Mean-field theory and entanglement in the transverse-field Ising model on an open chain of five sites

Each site has a spin ½ with Pauli matrices X, Y, Z, and a string is a product of these. Is the lowest energy of a product of single-site states also a lower bound on the lowest eigenvalue E₀?
  (a) H = −4Z₁Z₂ − Z₂Z₃ − Z₃Z₄ − 4Z₄Z₅ − 5X₁ − 2X₂ − X₃ − 2X₄ − 5X₅
  (b) H = −3Z₁Z₂ − 3Z₂Z₃ − 3Z₃Z₄ + 2Z₄Z₅ − 4X₁ − 5X₂ − 4X₃ − 2X₄ − 4X₅

Bounds are rounded outwards (lower ones down, upper ones up). Percentages come from the rounded numbers as printed.

(a) Such a product, with Bloch vectors (xᵢ, yᵢ, zᵢ), has the energy E = −4z₁z₂ − z₂z₃ − z₃z₄ − 4z₄z₅ − 5x₁ − 2x₂ − x₃ − 2x₄ − 5x₅. Each vector has length at most 1, so with one Lagrange multiplier for each site,
  L = 7(x₁² + z₁²) + 4(x₂² + z₂²) + 2(x₃² + z₃²) + 4(x₄² + z₄²) + 7(x₅² + z₅²) ≤ 24,
and completing the squares gives
  2E + L + 135/14 = (2x₂ − 1)² + (1/2)(2x₃ − 1)² + (2x₄ − 1)² + (1/7)(7x₁ − 5)² + (1/7)(7x₅ − 5)² + (1/7)(7z₁ − 4z₂)² + (1/7)(−4z₄ + 7z₅)² + (1/84)(12z₂ − 7z₃)² + (1/84)(−7z₃ + 12z₄)² + (5/6)z₃².
So every product of single-site states, and every mixture of them, has E ≥ −(24 + 135/14)/2 = −471/28 ≥ −16.8215.

Now allow entanglement, and take these blocks side by side (unnormalized, with Z = 1 on ↑):
  5|↑↑↑⟩ + 3|↑↑↓⟩ + 2|↑↓↑⟩ + 3|↑↓↓⟩ + 3|↓↑↑⟩ + 2|↓↑↓⟩ + 3|↓↓↑⟩ + 5|↓↓↓⟩ on sites 1, 2 and 3, with ⟨X₁⟩ = ⟨X₃⟩ = 42/47, ⟨X₂⟩ = 38/47, ⟨Z₃⟩ = 0, ⟨Z₁Z₂⟩ = ⟨Z₂Z₃⟩ = 21/47
  5|↑↑⟩ + 3|↑↓⟩ + 3|↓↑⟩ + 5|↓↓⟩ on sites 4 and 5, with ⟨X₄⟩ = ⟨X₅⟩ = 15/17, ⟨Z₄⟩ = 0, ⟨Z₄Z₅⟩ = 8/17
A term's mean is the product of its parts' means in the blocks. This gives ⟨H⟩ = −4·(21/47) − 21/47 − 4·(8/17) − 5·(42/47) − 2·(38/47) − 42/47 − 2·(15/17) − 5·(15/17) ≤ −17.2715. That is 2.7% deeper than the bound on products. So mean-field theory gives no lower bound, and every ground state is entangled.

On any set of mutually anticommuting strings P, Σ⟨P⟩² ≤ 1, because the operator Σ⟨P⟩P has the mean Σ⟨P⟩² and squares to that same number. These inequalities can be added with weights. The weighted sets
  10 × {Z₁Z₂, X₁}
  2 × {Z₁Z₂, X₂}
  2 × {Z₂Z₃, X₂}
  1 × {Z₂Z₃, X₃}
  1 × {Z₃Z₄, X₃}
  2 × {Z₃Z₄, X₄}
  2 × {Z₄Z₅, X₄}
  10 × {Z₄Z₅, X₅}
add up to 12⟨Z₁Z₂⟩² + 3⟨Z₂Z₃⟩² + 3⟨Z₃Z₄⟩² + 12⟨Z₄Z₅⟩² + 10⟨X₁⟩² + 4⟨X₂⟩² + 2⟨X₃⟩² + 4⟨X₄⟩² + 10⟨X₅⟩² ≤ 30. By Cauchy–Schwarz, with each squared coupling divided by its coefficient in that sum,
  ⟨H⟩² ≤ 30·(16/12 + 1/3 + 1/3 + 16/12 + 25/10 + 4/4 + 1/2 + 4/4 + 25/10) = 325,
so all states have ⟨H⟩ ≥ −5√13 ≥ −18.0278.

Hence −18.0278 ≤ E₀ ≤ −17.2715, a gap of 4.4% of the trial energy's depth below the spectrum's mean (at 0). Numerically (uncertified) E₀ ≈ −17.5030, so the lower bound has 69% of the slack.

(b) Here E = −3z₁z₂ − 3z₂z₃ − 3z₃z₄ + 2z₄z₅ − 4x₁ − 5x₂ − 4x₃ − 2x₄ − 4x₅. With
  L = 5(x₁² + z₁²) + 6(x₂² + z₂²) + 6(x₃² + z₃²) + 4(x₄² + z₄²) + 5(x₅² + z₅²) ≤ 26,
we have
  2E + L + 427/30 = (2x₄ − 1)² + (2/3)(3x₃ − 2)² + (1/5)(5x₁ − 4)² + (1/5)(5x₅ − 4)² + (1/5)(5z₁ − 3z₂)² + (1/5)(2z₄ + 5z₅)² + (1/6)(6x₂ − 5)² + (3/35)(7z₂ − 5z₃)² + (1/21)(9z₃ − 7z₄)² + (13/15)z₄².
So every product of single-site states has E ≥ −(26 + 427/30)/2 = −1207/60 ≥ −20.1167.

Now allow entanglement, and start from the state with X₁ = X₂ = X₃ = X₄ = X₅ = 1. With c = cos θ and s = sin θ, U = exp(iθG/2) has U†PU = cP + i·sPG if P anticommutes with G. Apply U in turn for
  G = Y₃Z₄, c₁ = 15/17, s₁ = 8/17
  G = Y₂Z₃, c₂ = 12/13, s₂ = 5/13
  G = Y₁Z₂, c₃ = 12/13, s₃ = 5/13
  G = Z₄Y₅, c₄ = 24/25, s₄ = −7/25
Only products of the fixed strings have nonzero means in the starting state, so ⟨Z₁Z₂⟩ = s₃ = 5/13, ⟨Z₂Z₃⟩ = s₂ = 5/13, ⟨Z₃Z₄⟩ = s₁ = 8/17, ⟨Z₄Z₅⟩ = s₄ = −7/25, ⟨X₁⟩ = c₃ = 12/13, ⟨X₂⟩ = c₂c₃ = 144/169, ⟨X₃⟩ = c₁c₂ = 180/221, ⟨X₄⟩ = c₁c₄ = 72/85, ⟨X₅⟩ = c₄ = 24/25. This gives ⟨H⟩ = −3·(5/13) − 3·(5/13) − 3·(8/17) + 2·(−7/25) − 4·(12/13) − 5·(144/169) − 4·(180/221) − 2·(72/85) − 4·(24/25) ≤ −21.0241. That is 4.5% deeper than the bound on products, so the ground state is entangled.

The weighted sets
  4 × {Z₁Z₂, X₁}
  1 × {Z₁Z₂, X₂}
  4 × {Z₂Z₃, X₂}
  1 × {Z₂Z₃, X₃}
  3 × {Z₃Z₄, X₃}
  2 × {Z₃Z₄, X₄}
  4 × {Z₄Z₅, X₅}
add up to 5⟨Z₁Z₂⟩² + 5⟨Z₂Z₃⟩² + 5⟨Z₃Z₄⟩² + 4⟨Z₄Z₅⟩² + 4⟨X₁⟩² + 5⟨X₂⟩² + 4⟨X₃⟩² + 2⟨X₄⟩² + 4⟨X₅⟩² ≤ 19. By Cauchy–Schwarz,
  ⟨H⟩² ≤ 19·(9/5 + 9/5 + 9/5 + 4/4 + 16/4 + 25/5 + 16/4 + 4/2 + 16/4) = 2413/5,
so all states have ⟨H⟩ ≥ −21.9682.

Hence −21.9682 ≤ E₀ ≤ −21.0241, a gap of 4.5% of the trial energy's depth below the spectrum's mean (at 0). Numerically E₀ ≈ −21.1142, so the lower bound has 90% of the slack.